Vibrational levels v = 0 to 3 of ²⁰³Tl³⁵Cl

The ¹Σ⁺ state of ²⁰³Tl³⁵Cl, not rotating, is modelled in cm⁻¹ on the whole line by

H = −0.9551 d²/dx² + V, V = 21340y² − 100y³ + 1000y⁴ + 1000y⁵ + 2600y⁶, y = 1 − e⁻ˣ < 1.

Here x = 1.3(r − 2.51) for a bond length r in Å, and the reduced mass 29.83 u gives the kinetic coefficient K = 0.9551. V was fitted to CCSD(T)/def2-TZVPP energies from 2.30 to 2.88 Å (rms error 0.1 cm⁻¹ about its unrounded minimum) and made to keep a single well outside that range; the rounded numbers define H.

Enclose the eigenvalues E₀ < … < E₃. Could a single Morse curve have these 4 levels? All claims are about this model, not about experiment.

Bounds, including derived ones and any figure marked "at least", are rounded outwards (lower ones down, upper ones up). Unless stated otherwise, widths and differences come from the printed numbers.

A lower bound on E₃ from a trial function needs one on E₄ first. The Morse curve M = 21400y² − 2 lies under V, since V − M ≈ 2 − 60y² − 100y³ + 1000y⁴ + 1000y⁵ + 2600y⁶ is never negative for y ≤ 1 (Sturm's theorem). Its levels, 285.931(v + ½) − 0.9551(v + ½)² − 2, are lower bounds by the min–max principle: E₀ ≥ 140.7, E₁ ≥ 424.7, E₂ ≥ 706.8, E₃ ≥ 987.0 and E₄ ≥ 1265.3.

As trial functions take φ_v = exp(−(149.153 − v)x − 149.66e⁻ˣ) L_v^(298.306 − 2v)(299.32e⁻ˣ), with L a Laguerre polynomial. They are the eigenfunctions of a Morse curve close to 21392(y − 4.68×10⁻⁵)², and their mean energies ε and variances σ² are rational. Kato's inequalities, ε − σ²/(β − ε) ≤ E_v ≤ ε + σ²/(ε − α) for E_(v−1) ≤ α < ε < β ≤ E_(v+1), pass each level's best bound so far to its neighbour. Going down, the first step is 988.524337 − 0.2395/(1265.3 − 988.524337) for E₃. Going up from E₀ ≤ 142.55986, the first step is 426.310208 + 0.04473/283.750348 for E₁.

v | ε | σ² | lower | upper
0 | 142.559857 | 0.03014 | 142.55975 | 142.55986
1 | 426.310208 | 0.04473 | 426.31004 | 426.31037
2 | 708.293480 | 0.09456 | 708.29314 | 708.29382
3 | 988.524337 | 0.2395 | 988.52347 | 988.52520

Lehmann's method uses all functions at once: if (H − λ)(H − 1265.3) is negative on a j-dimensional space, at least j levels lie between λ and 1265.3, and as at most 4 lie below that, E_(4−j) > λ. Take exp(−(146.153 + k)x − 149.66e⁻ˣ) for k = 0, …, N − 1, which span φ₀ to φ₃ at N = 4. With Ritz values from above, the widths, in parts per million of the fundamental (283.8 cm⁻¹), are as follows. The first row is the table above, and the others are taken before rounding. Only the first row's time includes optimizing the exponents.

functions | E₀ | E₁ | E₂ | E₃ | time
one each | 0.39 | 1.2 | 2.4 | 6.1 | 500 ms
N = 4 | 0.014 | 0.097 | 0.45 | 2.8 | 7 ms
N = 8 | <0.001 | <0.001 | <0.001 | 0.14 | 7 ms
N = 12 | <0.001 | <0.001 | <0.001 | <0.001 | 10 ms

Combining the same 4 functions divides the width by 28 for E₀, and by 2.2 for E₃. To these digits no ε falls below its level, though only that of φ₀ is an upper bound in general. The best of these enclosures for ²⁰³Tl³⁵Cl, rounded outwards, are:

v | E_v | E_v − 2E_(v−1) + E_(v−2)
0 | [142.55980, 142.55981] | –
1 | [426.31016, 426.31017] | –
2 | [708.29345, 708.29346] | [−1.76709, −1.76705]
3 | [988.52413, 988.52414] | [−1.75263, −1.75259]

A Morse spectrum has equal second differences, so these levels are not one. Extrapolating it from the lowest three gives 3E₂ − 3E₁ + E₀ for v = 3. That lies in [988.50964, 988.50971], and is too low by at least 0.014 cm⁻¹.

Gaps and ratios use the printed bounds unless stated. Intermediate decimals and uncertified values are each rounded from full precision.